Frustrated array of π junctions on the kagome lattice: moment bootstrap

On the infinite kagome lattice (corner-sharing triangles), each site has a phase θ and an integer charge n = −i∂/∂θ. A site has 4 neighbours. With θ_ij = θ_i − θ_j,
H = ½ Σ n_i² + Σ_⟨ij⟩ cos θ_ij.
Bound the ground-state energy per site, e.

Bounds and proved ranges are rounded outwards (lower ends down, upper ends up). Gaps come from the rounded bounds.

A first lower bound is an uncertainty relation. Let C + iS = −Σ_j exp i(θ − θ_j) around a site, so that C² + S² ≤ 16. For A = n − i(1/3)S, A†A ≥ 0 reads n² ≥ (1/3)C − (1/9)S². A site's energy is at least ½n² − ½C ≥ (1/18)C² − (1/3)C − 8/9, so e ≥ −25/18.

Trial states give the upper bounds −0.360 from a mean-field product with |⟨exp iθ⟩| = 0.80; −0.379 from a product of clusters of 3 sites.

The bootstrap works with the moments of a large periodic lattice's ground state, which stays a ground state when averaged over the space group, complex conjugation, the global phase and (θ, n) → (−θ, −n). Let 1 be a neighbour of site 0, with a prime for another such neighbour, and average over the choices. Products are Weyl-ordered. Then
e = ½⟨n²⟩ + 2⟨cos(θ₀ − θ₁)⟩.
Minimizing this under constraints that the ground state obeys gives a lower bound. For any operators O, the matrix ⟨O†O′⟩ is positive (positivity), and ⟨[H, O]⟩ = 0 (stationarity). As no O can lower the energy, the matrix G(O, O′) = ½⟨O†[H, O′] + O′†[H, O]⟩ is positive too (stability). For example,
⟨[H, n₀ exp i(θ₀ − θ₁)]⟩ = 1/2 + (3/2)⟨cos(θ₁ − θ₁′)⟩ − ⟨n₀n₁ cos(θ₀ − θ₁)⟩ + ⟨n₀² cos(θ₀ − θ₁)⟩ − ½⟨cos(2θ₀ − 2θ₁)⟩ − (3/2)⟨cos(2θ₀ − θ₁ − θ₁′)⟩ = 0
G(n, n) = −2⟨cos(θ₀ − θ₁)⟩
G(exp(iθ), exp(iθ)) = 1/2
G(n exp(iθ), n exp(iθ)) = 1/8 + (3/2)⟨n²⟩ − 2⟨cos(θ₀ − θ₁)⟩
G(exp(iθ), n exp(iθ)) = 1/4 + ⟨n²⟩

The first rung is positivity for the operators 1, n₀, and n_j and exp ±iθ_0j for the 4 neighbours j of site 0. Later rungs add stationarity and stability, which grow with the moments in use, and these groups of operators (not counting any that the first rung has):
phases (27 operators): exp iθ within three steps
far (28 operators): n and exp iθ_ij on bonds with an end within one step
two-step (28 operators): exp iθ_ik for two-step paths ijk that contain site 0
doubles (44 operators): exp 2iθ_ij on bonds at site 0, and exp ±i(θ_ji + θ_jk) for paths ijk that contain site 0
kicks (26 operators): exp iθ_i times 1, n_i, n_j or exp iθ_ij on the same bonds
currents (16 operators): n_i exp ±iθ_ij there
Each dual certificate is checked in interval arithmetic. Its residual is controlled by a priori bounds from ⟨n²⟩ ≤ 4.0, which holds because e is at most the energy of n = 0.

Each row keeps the earlier constraints. Where there was a choice, the first column shows the gap that each candidate would leave, and the best was taken. Gaps to −0.379 are relative to the best trial state's gain over the state n = 0, which is 0.379.
gap if added | added | moments | largest matrix | e ≥ | gap | seconds (other candidates excluded)
– | first rung | 11 | 14 | −0.631 | 66% | 0.01
phases 66%, far 63%, two-step 55%, doubles 42%, kicks 45%, currents 46%, stationarity 66%, stability 66% | doubles | 114 | 58 | −0.539 | 42% | 0.05
phases 42%, far 36%, two-step 35%, kicks 37%, currents 32%, stationarity 42%, stability 42% | currents | 139 | 74 | −0.500 | 32% | 0.07
phases 32%, far 29%, two-step 29%, kicks 32%, stationarity 32%, stability 31% | two-step | 248 | 102 | −0.488 | 29% | 0.2
phases 29%, far 28%, kicks 29%, stationarity 28%, stability 28% | far | 333 | 126 | −0.484 | 28% | 0.3
phases 28%, kicks 28%, stationarity 27%, stability 27% | stability | 630 | 126 | −0.482 | 27% | 1
phases 27%, kicks 27%, stationarity 26% | stationarity | 630 | 126 | −0.479 | 26% | 1
phases 26%, kicks 26% | phases | 640 | 126 | −0.479 | 26% | 2
– | kicks | 767 | 126 | −0.479 | 26% | 2
The last rung has 77 stationarity equations. Its gap is 29% without doubles, 29% without currents, 27% without far, 27% without stability, 27% without two-step, 27% without stationarity and still 26% without phases or without kicks.

Some optimal moments of the first and last rungs follow. They are uncertified, and quantities at an optimum use their unrounded values. Extremizing a moment on the last rung, with the energy held below the best trial state's, proves a range for it. A dash marks a first-rung moment that isn't in e.
moment | first rung | last rung | proved range
⟨n²⟩ | 0.30 | 0.39 | 0.23 to 0.68
⟨cos(θ₀ − θ₁)⟩ | −0.39 | −0.34 | −0.37 to −0.24
⟨n₀n₁⟩ | – | −0.09 | −0.21 to 0.12
⟨cos(2θ₀ − 2θ₁)⟩ | – | −0.06 | −0.16 to 0.21
At the last optimum, G(exp(iθ), n exp(iθ))² ≤ G(exp(iθ), exp(iθ)) G(n exp(iθ), n exp(iθ)) reads 0.641² ≤ 0.500 × 1.38. In all, −0.479 ≤ e ≤ −0.379. Fitted to the last rung's moments, the operator A ≈ n₀ + 0.55i Σ_j sin θ_0j + 0.067i Σ_j sin 2θ_0j has ⟨A†A⟩ = 0.0059 before rounding, against 0.39 for its first term alone, so its square is a nearly tight constraint.

With doubles, currents, two-step, far and stability added, at other Josephson couplings:
factor | e ≥ | trial state's e | ⟨n²⟩
1/4 | −0.055 | −0.024 | 0.02 to 0.24
1/2 | −0.174 | −0.095 | 0.06 to 0.48
2 | −1.21 | −1.08 | 0.38 to 1.02
4 | −2.81 | −2.68 | 0.72 to 1.44